Pairing of 19 active spin-½ fermions in an evenly spaced ladder of 10-fold levels: quasi-spin bounds

The model keeps seven levels at ε = 0, 1, 2, 3, 4, 5, 6 (in model units), with room for 5, 5, 5, 5, 5, 5, 5 time-reversed pairs. Of the 19 spin-½ fermions, one in level 2 stays unpaired (seniority 1), and its fixed energy 1 is left out. With p_j pairs in level j, and S₊ = Σ S_j₊ creating a pair in any state,
H = 2 p₂ + 4 p₃ + 6 p₄ + 8 p₅ + 10 p₆ + 12 p₇ − G S₊S₋, G = 0.5.
Bound the lowest energy E in this sector.

Bounds are rounded outwards (lower ones down, upper ones up), and the terms that go into them to the safe side. Gaps come from the printed numbers, unless stated otherwise.

Blocking leaves Ω = 5, 4, 5, 5, 5, 5, 5 places for 9 pairs. The levels are quasi-spins 5/2, 2, 5/2, 5/2, 5/2, 5/2, 5/2, with S_j₊S_j₋ = p_j(Ω_j − p_j + 1). The Fermi sea p = (5, 4, 0, 0, 0, 0, 0) gives E ≤ 8 − 0.5·(5·1 + 4·1) = 3.5. The total quasi-spin is ≤ 17, so its Casimir gives S₊S₋ ≤ 9·26 = 234 and E ≥ 8 − 0.5·234 = −109. The state φ that attains 234 fills each level to 9/34, and has energy (9/34)·208 − 117 ≤ −61.9.

Pair vibrations (RPA). Close the lowest two levels, with nine pairs and energy 8. Let b = S_j₋/√Ω_j above and S_j₊/√Ω_j below. Then b†b is at most the number of excitations and [b, b†] ≤ 1, so Bogoliubov's sum of squares for true bosons, if stable, still bounds H from below. Give the bosons the coupling 0.068, and bound the other 0.432 of G by the Casimir. The modes solve
5/z + 4/(z − 2) + 5/(4 − z) + 5/(6 − z) + 5/(8 − z) + 5/(10 − z) + 5/(12 − z) = 1/0.068.
At z = 2.81 the left side is at most 1.780 + 4.939 + 4.202 + 1.568 + 0.964 + 0.696 + 0.545 < 1/0.068, so this chemical potential is stable, and the roots below that are ≤ 0.38 and 2.81. Their shifts from the closed levels give the zero-point energy, so E ≥ 8 − (0.38 − 0) − (2.81 − 2) − 0.432·234 ≥ −94.3.

Cauchy–Schwarz. With weights w = 0.19, 0.13, 0.16, 0.13, 0.13, 0.13, 0.13 of sum 1, S₊S₋ ≤ Σ S_j₊S_j₋/w_j, so H ≥ Σ f_j(p_j) with convex f_j:
f₁ = −(0.5/0.19) p(6 − p), increments −13.2, −7.9, −2.6, 2.6, 7.9
f₂ = 2 p − (0.5/0.13) p(5 − p), increments −13.4, −5.7, 2.0, 9.7
f₃ = 4 p − (0.5/0.16) p(6 − p), increments −11.6, −5.4, 0.9, 7.1, 13.4
f₄ = 6 p − (0.5/0.13) p(6 − p), increments −13.2, −5.5, 2.2, 9.8, 17.5
f₅ = 8 p − (0.5/0.13) p(6 − p), increments −11.2, −3.5, 4.2, 11.8, 19.5
f₆ = 10 p − (0.5/0.13) p(6 − p), increments −9.2, −1.5, 6.2, 13.8, 21.5
f₇ = 12 p − (0.5/0.13) p(6 − p), increments −7.2, 0.5, 8.2, 15.8, 23.5
The 9 smallest increments end at −5.7 (next: −5.5) and give p = (2, 2, 1, 1, 1, 1, 1), so E ≥ −21.06 − 19.08 − 11.63 − 13.24 − 11.24 − 9.24 − 7.24 ≥ −92.8.

Two-level pieces. Write H as a sum of six pieces, each with one step of the spectrum and a share of G, so that E is at least the sum of their minima. With q pairs above level k, a piece is tridiagonal in q, for two quasi-spins that Perron–Frobenius makes maximal.
k | piece | quasi-spins | q | lowest ≥
1 | 2 q − 0.085 S₊S₋ | 5/2, 29/2 | 4 to 9 | −5.98
2 | 2 q − 0.1 S₊S₋ | 9/2, 25/2 | 0 to 9 | −11.92
3 | 2 q − 0.105 S₊S₋ | 7, 10 | 0 to 9 | −15.89
4 | 2 q − 0.095 S₊S₋ | 19/2, 15/2 | 0 to 9 | −16.25
5 | 2 q − 0.075 S₊S₋ | 12, 5 | 0 to 9 | −14.08
6 | 2 q − 0.04 S₊S₋ | 29/2, 5/2 | 0 to 5 | −8.17
Piece 1 has diagonal (−1.265, −1.305, −1.005, −0.365, 0.615, 1.935) and off-diagonal −0.085·(25, √1152, √1449, √1408, √945). Shifted by 5.98, its pivots are 4.72, 3.72, 2.74, 1.79, 0.907, 0.39 > 0.
Piece 6 has diagonal (−7.56, −5.24, −2.76, −0.12, 2.68, 5.64) and off-diagonal −0.04·(√945, √1408, √1449, √1152, 25). Shifted by 8.17, its pivots are 0.610, 0.451, 0.418, 2.51, 10.1, 14 > 0.
Summing all six, E ≥ −72.29.

Barta. No off-diagonal element of H is positive, so E is at least the least local energy Hψ/ψ of any ψ > 0. With the amplitude Π x_j^p_j on each placement of the 9 pairs, Hψ/ψ = Σ 2ε_j p_j − G[9 + (Σ p_j/x_j)(Σ (Ω_j − p_j) x_j)]. For x = 1, 0.872, 0.753, 0.671, 0.601, 0.548, 0.5, the five lowest of the 4,291 fillings p and the highest are
(0, 0, 0, 0, 4, 0, 5): 92 − 0.5·(9 + 16.656·18.949) ≥ −70.31
(0, 0, 0, 0, 5, 0, 4): 88 − 0.5·(9 + 16.32·18.848) ≥ −70.30
(0, 0, 0, 0, 3, 1, 5): 94 − 0.5·(9 + 16.817·19.002) ≥ −70.28
(0, 0, 0, 0, 5, 1, 3): 86 − 0.5·(9 + 16.1443·18.8) ≥ −70.26
(0, 0, 0, 0, 2, 2, 5): 96 − 0.5·(9 + 16.978·19.055) ≥ −70.26
(4, 0, 0, 0, 0, 0, 5): 60 − 0.5·(9 + 14·17.353) ≥ −65.98
So E ≥ −70.31.

The projected BCS state (S₁₊ + 0.87 S₂₊ + 0.77 S₃₊ + 0.68 S₄₊ + 0.61 S₅₊ + 0.54 S₆₊ + 0.49 S₇₊)⁹|blocked⟩/9! has a squared norm of about 121495, the t⁹ coefficient of (1 + t)⁵ (1 + 0.7569 t)⁴ (1 + 0.5929 t)⁵ (1 + 0.4624 t)⁵ (1 + 0.3721 t)⁵ (1 + 0.2916 t)⁵ (1 + 0.2401 t)⁵. It has ⟨p⟩ ≈ 2.14, 1.43, 1.51, 1.26, 1.06, 0.865, 0.732 and, from unrounded values, Σ 2ε_j⟨p_j⟩ ≤ 42.3766 and ⟨S₊S₋⟩ ≥ 221.3873, so E ≤ 42.3766 − 0.5·221.3873 ≤ −68.317. Barta's least and greatest local energies Hψ/ψ for a converged ψ > 0 (4,291 components, 0.1 s) give −68.322 ≤ E ≤ −68.321, with ⟨p⟩ ≈ 2.14, 1.44, 1.51, 1.25, 1.05, 0.875, 0.737. That upper bound is a gain of 71.821 on the sea, of which this projected state misses 0.0056%.

The column G = 0.5 gives the gap from each lower bound above to −68.321, as a share of that gain. The other two use their own gains, and retuned, unrounded bounds.
method | G = 0.125 | G = 0.5 | G = 2 | time
Casimir | 732% | 57% | 11% | <1 ms
bosons | 294% | 36% | 7.6% | 0.2 s
Cauchy–Schwarz | 103% | 34% | 23% | 50 ms
two-level pieces | 156% | 5.5% | 0.27% | 0.1 s
Barta | 95% | 2.8% | 0.12% | 50 ms